Three-index conditions on a few orbitals: trisilane (H₃SiSiH₂SiH₃) with Si1–Si2 at 3.9 Å, (8e, 8o)

The model geometry is C2v, with these bond lengths in Å: Si1–Si2, Si2–Si3 2.31; Si1–H1, Si1–H2, Si3–H7, Si3–H8 1.47; Si1–H3, Si3–H6 1.46; Si2–H4, Si2–H5 1.47. Angles: Si3–Si2–Si1 116°, H4–Si2–Si1 109°, H3–Si1–Si2 114°, H1–Si1–Si2 112°. Dihedrals: H1–Si1–Si2–Si3 −59°, Si3–Si2–Si1–H3 180°, H4–Si2–Si1–H3 about −57°. From there Si1–Si2 is set to 3.9 Å, the pieces moving rigidly. H is the Coulomb Hamiltonian of 8 electrons in the 8 natural orbitals of a ¹A′ CASSCF/6-31G solution, with 21 inner orbitals (16 a′, 5 a″) kept full. This finite model is defined by its integrals in double precision, and its lower bounds say nothing about the continuum.

Orbitals (Cs labels; main atomic weights):
1 (a′): σ(Si3–H7, Si3–H8); H7/H8 1s 50%, Si3 3p 31%
2 (a′): σ(Si1–H3); H3 1s 52%, Si1 3p 35%
3 (a″): σ(Si3–H7, Si3–H8); H7/H8 1s 55%, Si3 3p 44%
4 (a′): σ(Si1–Si2); Si1/Si2 3p 81%
5 (a′): σ*(Si1–Si2); Si2 3p 39%, Si1 3p 38%
6 (a′): σ*(Si3–H7, Si3–H8); H7/H8 1s 46%, Si3 3s 28%
7 (a′): σ*(Si1–H3); H3 1s 44%, Si1 3p 40%
8 (a″): σ*(Si3–H7, Si3–H8); Si3 3p 53%, H7/H8 1s 44%

The determinant Φ with occupations |22220000⟩ lies at −871.1329 hartree. E is H's lowest singlet eigenvalue, in millihartree (mEh) from there, and −E will be called the correlation energy. On which orbitals must T1 and T2′ be imposed to mend the DQG lower bound?

Energy bounds are rounded outwards (lower ones down, upper ones up). The gaps and percentages that follow come from the printed numbers.

⟨H⟩ is linear in the one- and two-electron density matrices (the moments), so its minimum under conditions that every state obeys is a lower bound, here certified in interval arithmetic. The minimizing moments are called the optimum. With annihilators a, occupations n = a†a and their total N, ⟨B†B⟩ ≥ 0 for any linear combination B of monomials aa (D), a†a† (Q) or a†a (G). For aaa (T1) or a†aa (T2), the three-electron terms cancel in ⟨B†B + BB†⟩ ≥ 0. T2′ is ⟨B†B + CC†⟩ ≥ 0, where C is of type a†aa and B adds single annihilators to it. The moments are spin-invariant, and obey the sum rules ⟨X(N − 8)⟩ = ⟨XS_z⟩ = 0 for X = 1 or a†a.

Full CI (924 ¹A′ functions) gives a state Ψ with the leading weights |22220000⟩ 0.792, |22202000⟩ 0.174, |12120101⟩ 0.0079, |20220020⟩ 0.0076, |22020002⟩ 0.0035, |22020200⟩ 0.0028 and occupations 1.981, 1.977, 1.975, 1.639, 0.362, 0.023, 0.022, 0.021. Ψ proves E ≤ −96.9061 and is numerically exact, so a lower bound's gap to that is its own slack. DQG gives E ≥ −98.528 in 0.3 s, a gap of 1.6219 mEh, or 1.7% of the correlation energy.

Restricted to k orbitals, T1 and T2′ are matrices with one row for each operator, or k(2k² − k + 1) spin-adapted rows. The DQG optimum, with (uncertified) occupations 1.978, 1.976, 1.976, 1.640, 0.361, 0.023, 0.023, 0.023, violates them by over 10⁻⁵ on 14 of the 28 pairs, 54 of the 56 triples and 70 of the 70 quadruples of orbitals. An eigenvalue is the least value of a condition's mean square over B with coefficients of norm 1. Each line below adds the conditions on one of the most violated sets to DQG, or on all sets of a size at once, as separate matrices.
orbitals | rows | lowest eigenvalue | E ≥ | DQG gap closed
{4,6} | 14 | −0.00098 | −98.527 | 0.1%
{1,3} | 14 | −0.00069 | −98.502 | 1.6%
{2,7,8} | 48 | −0.0047 | −98.527 | 0.1%
{1,2,7} | 48 | −0.0037 | −98.524 | 0.2%
{1,5,7} | 48 | −0.0035 | −98.521 | 0.4%
{1,2,7,8} | 116 | −0.0092 | −98.524 | 0.2%
{1,2,5,7} | 116 | −0.0067 | −98.370 | 9.7%
{2,5,7,8} | 116 | −0.0061 | −98.376 | 9.4%
{2,4,7,8} | 116 | −0.0058 | −98.424 | 6.4%
all pairs | 392 | – | −98.429 | 6.1%
all triples | 2688 | – | −97.741 | 49%
all quadruples | 8120 | – | −97.0745 | 90%

Now grow the best of those quadruples, 1 [σ(Si3–H7, Si3–H8)], 2 [σ(Si1–H3)], 5 [σ*(Si1–Si2)] and 7 [σ*(Si1–H3)], by adding each time the orbital that exposes the lowest eigenvalue. The DQG optimum violates T1 on the set. For B = a₇↑a₅↑a₂↓ (braces are anticommutators), {B†, B} = n₂↓n₅↑n₇↑ + (1−n₂↓)(1−n₅↑)(1−n₇↑) = 1 − n₂↓ − n₅↑ − n₇↑ + n₂↓n₅↑ + n₂↓n₇↑ + n₅↑n₇↑ has the mean 0.0001 in Ψ, but −0.0010 in that optimum.
The DQG optimum violates T2′ on the set. Take B₁ = a†₅↓a₇↑a₁↓ and B₂ = a†₇↓a₇↑a₁↓.
rounded mean of | Ψ | DQG
{B₁†, B₁} = n₁↓(1−n₅↓)n₇↑ + (1−n₁↓)n₅↓(1−n₇↑) = n₅↓ − n₁↓n₅↓ + n₁↓n₇↑ − n₅↓n₇↑ | 0.0098 | 0.0060
{B₂†, B₂} = n₁↓n₇↑(1−n₇↓) + (1−n₁↓)(1−n₇↑)n₇↓ | 0.0008 | 0.0004
{B₁†, B₂} = −[n₁↓n₇↑ − (1−n₁↓)(1−n₇↑)]a†₇↓a₅↓ = (1 − n₁↓ − n₇↑)a†₇↓a₅↓ | −0.0017 | −0.0045
In the last column the cross term's size exceeds the Cauchy–Schwarz limit √(0.0060×0.0004) = 0.0015. For B = B₁ + B₂, ⟨B†B + BB†⟩ = 0.0060 + 0.0004 − 2×0.0045 = −0.0026, against 0.0072 in Ψ. With 116 rows on {1,2,5,7} (0.3 s), E ≥ −98.370: 9.7% of the DQG gap is closed.

Adding orbital 3, 4, 6 or 8 would expose an eigenvalue of −0.013, −0.0049, −0.0037 or −0.010, so 3 [σ(Si3–H7, Si3–H8)] is next. The previous optimum violates T1 on the enlarged set. Take B₁ = a₃↑a₂↓a₂↑ and B₂ = a₇↓a₇↑a₃↑.
rounded mean of | Ψ | optimum
{B₁†, B₁} = n₂↑n₂↓n₃↑ + (1−n₂↑)(1−n₂↓)(1−n₃↑) = 1 − n₂↑ − n₂↓ − n₃↑ + n₂↑n₂↓ + n₂↑n₃↑ + n₂↓n₃↑ | 0.976 | 0.992
{B₂†, B₂} = n₃↑n₇↑n₇↓ + (1−n₃↑)(1−n₇↑)(1−n₇↓) | 0.022 | 0.005
{B₁†, B₂} = [n₃↑ + (1−n₃↑)]a†₂↑a†₂↓a₇↓a₇↑ = a†₂↑a†₂↓a₇↓a₇↑ | −0.097 | −0.098
In the last column the cross term's size exceeds the Cauchy–Schwarz limit √(0.992×0.005) = 0.070. For B = B₁ + 8B₂, ⟨B†B + BB†⟩ = 0.992 + 64×0.005 − 16×0.098 = −0.256, against 0.832 in Ψ.
The previous optimum violates T2′ on the enlarged set. Take B₁ = a†₇↓a₃↓a₂↑ and B₂ = a†₂↓a₇↑a₃↓.
rounded mean of | Ψ | optimum
{B₁†, B₁} = n₂↑n₃↓(1−n₇↓) + (1−n₂↑)(1−n₃↓)n₇↓ = n₇↓ + n₂↑n₃↓ − n₂↑n₇↓ − n₃↓n₇↓ | 0.976 | 0.993
{B₂†, B₂} = (1−n₂↓)n₃↓n₇↑ + n₂↓(1−n₃↓)(1−n₇↑) | 0.023 | 0.006
{B₁†, B₂} = [n₃↓ + (1−n₃↓)]a†₂↑a†₂↓a₇↓a₇↑ = a†₂↑a†₂↓a₇↓a₇↑ | −0.097 | −0.098
In the last column the cross term's size exceeds the Cauchy–Schwarz limit √(0.993×0.006) = 0.077. For B = B₁ + 8B₂, ⟨B†B + BB†⟩ = 0.993 + 64×0.006 − 16×0.098 = −0.191, against 0.896 in Ψ. With 230 rows on {1,2,3,5,7} (0.5 s), E ≥ −98.329: 12% of the DQG gap is closed.

Adding orbital 4, 6 or 8 would expose an eigenvalue of −0.0047, −0.0028 or −0.0012, so 4 [σ(Si1–Si2)] is next. The previous optimum violates T1 on the enlarged set. Take B₁ = a₇↑a₄↑a₁↑ and B₂ = a₇↑a₂↑a₁↑.
rounded mean of | Ψ | optimum
{B₁†, B₁} = n₁↑n₄↑n₇↑ + (1−n₁↑)(1−n₄↑)(1−n₇↑) = 1 − n₁↑ − n₄↑ − n₇↑ + n₁↑n₄↑ + n₁↑n₇↑ + n₄↑n₇↑ | 0.0102 | 0.0088
{B₂†, B₂} = n₁↑n₂↑n₇↑ + (1−n₁↑)(1−n₂↑)(1−n₇↑) | 0.0004 | 0.0001
{B₁†, B₂} = [n₁↑n₇↑ − (1−n₁↑)(1−n₇↑)]a†₄↑a₂↑ = −(1 − n₁↑ − n₇↑)a†₄↑a₂↑ | 0.0011 | 0.0027
In the last column the cross term's size exceeds the Cauchy–Schwarz limit √(0.0088×0.0001) = 0.0009. For B = B₁ − 3B₂, ⟨B†B + BB†⟩ = 0.0088 + 9×0.0001 − 6×0.0027 = −0.0065, against 0.0072 in Ψ.
The previous optimum violates T2′ on the enlarged set. Take B₁ = a†₂↓a₇↑a₄↑ and B₂ = a†₂↓a₅↑a₂↑.
rounded mean of | Ψ | optimum
{B₁†, B₁} = (1−n₂↓)n₄↑n₇↑ + n₂↓(1−n₄↑)(1−n₇↑) = n₂↓ − n₂↓n₄↑ − n₂↓n₇↑ + n₄↑n₇↑ | 0.18631 | 0.18519
{B₂†, B₂} = n₂↑(1−n₂↓)n₅↑ + (1−n₂↑)n₂↓(1−n₅↑) | 0.00038 | 0.00012
{B₁†, B₂} = [(1−n₂↓) + n₂↓]a†₄↑a†₇↑a₅↑a₂↑ = a†₄↑a†₇↑a₅↑a₂↑ | −0.00495 | −0.00927
In the last column the cross term's size exceeds the Cauchy–Schwarz limit √(0.18519×0.00012) = 0.00471. For B = B₁ + 13B₂, ⟨B†B + BB†⟩ = 0.18519 + 169×0.00012 − 26×0.00927 = −0.03555, against 0.12183 in Ψ. With 402 rows on {1,2,3,4,5,7} (0.8 s), E ≥ −97.831: 43% of the DQG gap is closed.

Adding orbital 6 or 8 would expose an eigenvalue of −0.0039 or −0.0019, so 6 [σ*(Si3–H7, Si3–H8)] is next. With 644 rows on {1,2,3,4,5,6,7} (2.1 s), E ≥ −97.431: 68% of the DQG gap is closed.

Orbital 8 [σ*(Si3–H7, Si3–H8)] comes last. With 968 rows on {1,2,3,4,5,6,7,8} (4.5 s), E ≥ −96.9089: 99.8% of the DQG gap is closed, and 0.0028 mEh (0.0029% of the correlation energy) is left.

Leaving one orbital out loses part of the full gain, from DQG to T1 and T2′ on all orbitals:
orbital | occupation in Ψ | E ≥ | share of the full gain lost
1 [σ(Si3–H7, Si3–H8)] | 1.981 | −97.365 | 28%
2 [σ(Si1–H3)] | 1.977 | −97.494 | 36%
3 [σ(Si3–H7, Si3–H8)] | 1.975 | −97.227 | 20%
4 [σ(Si1–Si2)] | 1.639 | −97.519 | 38%
5 [σ*(Si1–Si2)] | 0.362 | −97.536 | 39%
6 [σ*(Si3–H7, Si3–H8)] | 0.023 | −97.452 | 34%
7 [σ*(Si1–H3)] | 0.022 | −97.540 | 39%
8 [σ*(Si3–H7, Si3–H8)] | 0.021 | −97.431 | 32%

So 7 of the 8 orbitals, with 67% of the rows, bring 68% of what all 8 gain.